Energy bounds for the spin-1 transverse-field Ising chain with correlated random bonds

An infinite chain has spins Sₙ of length 1 (ħ = 1). A bond of type A adds −0.25 SˣₙSˣₙ₊₁ to H, and one of type B adds −SˣₙSˣₙ₊₁. Each site adds −0.5 Sᶻₙ. The letters form a Markov chain: A follows A with probability 1/4, and follows B with probability 3/4. Bound the ground-state energy per site, e.

Bounds are rounded outwards (lower ones down, upper ones up). Gaps and percentages come from the printed numbers.

A and B have frequencies 1/2 and 1/2. Share each term equally among the windows of three spins that hold it. H is the sum of the windows' operators, so e is at least the mean of their lowest levels.

bonds | frequency | operator | lowest level
AA | 1/8 | −0.125 Sˣ₁Sˣ₂ − 0.125 Sˣ₂Sˣ₃ − (1/6) Sᶻ₁ − (1/6) Sᶻ₂ − (1/6) Sᶻ₃ | −0.5273
AB | 3/8 | −0.125 Sˣ₁Sˣ₂ − 0.5 Sˣ₂Sˣ₃ − (1/6) Sᶻ₁ − (1/6) Sᶻ₂ − (1/6) Sᶻ₃ | −0.7657
BA | 3/8 | −0.5 Sˣ₁Sˣ₂ − 0.125 Sˣ₂Sˣ₃ − (1/6) Sᶻ₁ − (1/6) Sᶻ₂ − (1/6) Sᶻ₃ | −0.7657
BB | 1/8 | −0.5 Sˣ₁Sˣ₂ − 0.5 Sˣ₂Sˣ₃ − (1/6) Sᶻ₁ − (1/6) Sᶻ₂ − (1/6) Sᶻ₃ | −1.0695

So e ≥ −0.7739.

From above, cut the chain into blocks in symmetrized ground states, so that cut bonds average to zero. For example, open blocks have ground energies −1.016 for A, −1.307 for B, −2.051 for AAA, −2.367 for AAB, −2.386 for ABA, −2.865 for ABB, −2.729 for BAB and −3.373 for BBB. Cuts chosen from left to right, each after seeing the bonds of the longest allowed block and the next bond, give e ≤ −0.623 for blocks of up to 2 spins, −0.691 for 4, −0.708 for 6 and −0.716 for 8.

In the optimized lower bounds below, each window may pass to the next any operator on their common spins, which can beat the shares printed above. A gap is the distance to −0.716, as a fraction of |e| ≈ 0.716.

spins | words | equal shares | gap | optimized | gap | time
3 | 4 | −0.7739 | 8.1% | −0.746 | 4.2% | 0.2 s
4 | 8 | −0.766 | 7.0% | −0.740 | 3.4% | 1 s

Hence −0.740 ≤ e ≤ −0.716. The lower bound comes from the optimized windows of four spins in this table, by a separate certificate that is not printed. As an uncertified estimate, a matrix-product state on a typical sample of 1500 bonds has −0.737 per site, which suggests that roughly 88% of this gap is the upper bound's.